The first heavy-hole miniband of a GaAs/AlGaAs superlattice with eight layers in 21.5 nm

At zero in-plane momentum, a heavy hole's envelope u(z) has H = −(d/dz) p (d/dz) + V, with p = (38.1/m) meV nm² for a relative mass m. These model layers repeat without end:

layer | material | d (nm) | V (meV) | m
1 | Al0.3Ga0.7As | 1.5 | 150 | 0.38
2 | GaAs | 3.5 | 0 | 0.35
3 | Al0.3Ga0.7As | 2 | 150 | 0.38
4 | GaAs | 5 | 0 | 0.35
5 | Al0.3Ga0.7As | 1.2 | 150 | 0.38
6 | GaAs | 3.5 | 0 | 0.35
7 | Al0.3Ga0.7As | 0.8 | 150 | 0.38
8 | GaAs | 4 | 0 | 0.35

Enclose miniband 1 for all Bloch vectors, in meV.

All bounds are rounded outwards (lower ones down, upper ones up). Widths, gaps and percentages come from the printed bounds.

A free (Neumann) cut lets u jump, so it can only lower the levels. A hard (Dirichlet) one forces u = 0, and can only raise them. Neither leaves any dependence on the Bloch vector. Cutting all eight interfaces leaves boxes with levels V + p(jπ/d)², from j = 0 if free and j = 1 if hard. Here p ≈ 100.26, 108.857, 100.26, 108.857, 100.26, 108.857, 100.26, 108.857 and pπ²/d² ≈ 440, 87.7, 247, 43.0, 687, 87.7, 1546, 67.1. Rounded outwards, the free levels start 0, 0 and the hard ones 43, 68.

Cutting through the middles of layers 1, 3, 5 and 7 leaves four wells.

between layers | lowest free levels ≥ | lowest hard levels ≤
1 and 3 | 31.32 | 44.78
3 and 5 | 19.14, 75.26 | 27.03, 107.61
5 and 7 | 24.23 | 54.07
7 and 1 | 21.83 | 42.18

Sorted, these put miniband 1 in [19.14, 27.03] and miniband 2 above 21.83, which doesn't separate them.

Each level is certified by a count. A layer's solution with end values u and w gives ⟨H − E⟩ = a(u² + w²) − 2buw, where q = √(|E − V|/p), a = pq cot qd and b = pq/sin qd (hyperbolic if E < V). Adding these forms gives an exact Schur complement, a cyclic matrix in which neighbouring interfaces couple by −b (the last by +b if u is antiperiodic). So the levels below E number Σ ⌊qd/π⌋, over layers with E > V, plus that matrix's negative pivots (Wittrick–Williams).

By Floquet theory the bottom of miniband 1 is the first periodic level. At E = 21.35, with p and q unrounded in the later columns:

layer | E − V | q | qd | a | b
1 | −128.65 | 1.1328 | 1.699 | 121.430 | 42.969
2 | 21.35 | 0.4429 | 1.550 | 1.002 | 48.219
3 | −128.65 | 1.1328 | 2.266 | 116.046 | 23.829
4 | 21.35 | 0.4429 | 2.214 | −36.158 | 60.262
5 | −128.65 | 1.1328 | 1.359 | 129.616 | 62.461
6 | 21.35 | 0.4429 | 1.550 | 1.002 | 48.219
7 | −128.65 | 1.1328 | 0.906 | 157.893 | 109.688
8 | 21.35 | 0.4429 | 1.771 | −9.806 | 49.196

From the interface before layer 1, the diagonal is 111.624, 122.432, 117.048, 79.888, 93.458, 130.618, 158.895, 148.087 and the corner entry −49.196. These rounded entries have pivots 112, 106, 95.1, 73.9, 44.3, 42.6, 104, 0.65, of the same signs as the exact ones, so the count is 0 + 0 = 0 and the bottom is above 21.35.

The top of miniband 1 is the first antiperiodic level. At E = 21.55:

layer | E − V | q | qd | a | b
1 | −128.45 | 1.1319 | 1.698 | 121.3567 | 42.9960
2 | 21.55 | 0.4449 | 1.557 | 0.6553 | 48.4386
3 | −128.45 | 1.1319 | 2.264 | 115.9647 | 23.8538
4 | 21.55 | 0.4449 | 2.225 | −37.1166 | 61.0206
5 | −128.45 | 1.1319 | 1.358 | 129.5511 | 62.4875
6 | 21.55 | 0.4449 | 1.557 | 0.6553 | 48.4386
7 | −128.45 | 1.1319 | 0.905 | 157.8451 | 109.7099
8 | 21.55 | 0.4449 | 1.780 | −10.2696 | 49.5110

From the interface before layer 1, the diagonal is 111.0871, 122.0120, 116.6200, 78.8481, 92.4345, 130.2064, 158.5004, 147.5755 and the corner entry 49.5110. These rounded entries have pivots 111, 105, 94.4, 72.8, 41.3, 35.7, 92.7, −0.088, of the same signs as the exact ones, so the count is 0 + 1 = 1 and the top is below 21.55.

Bisecting on the same count gives the levels for each choice of cut:

cut at | bottom ≥ | top ≤ | excess over the last row's width | time
every interface | 0 | 43 | 2.3×10⁴% | –
every barrier | 19.14 | 27.03 | 4053% | 0.2 s
middle of layer 1 only | 21.287 | 21.585 | 57% | 64 ms on average
middle of layer 2 only | 21.346 | 21.573 | 19% | –
middle of layer 3 only | 20.70 | 22.32 | 753% | –
middle of layer 4 only | 20.57 | 25.10 | 2284% | –
middle of layer 5 only | 19.96 | 25.29 | 2705% | –
middle of layer 6 only | 21.15 | 22.65 | 689% | –
middle of layer 7 only | 21.202 | 22.081 | 363% | –
middle of layer 8 only | 20.849 | 21.813 | 407% | –
no cut | 21.359 | 21.549 | – | 48 ms

The free cut in layer 5 loses about 1.4 at the bottom. Adding γu² just after it and subtracting γu² just before it changes nothing in the uncut crystal, but makes the bound 20.778 at γ = −17, 21.359 at γ = −35 and 12.736 at γ = −70 meV nm. These γ are chosen from the uncut crystal's edge state, as about half, once and twice its p(du/dz)/u ≈ −34.9 there.

With no cut, the bottom is also at most 21.360 and the top at least 21.548, so the width lies in [0.188, 0.190]. Miniband 2 starts in [25.715, 25.716], so the gap above lies in [4.166, 4.168].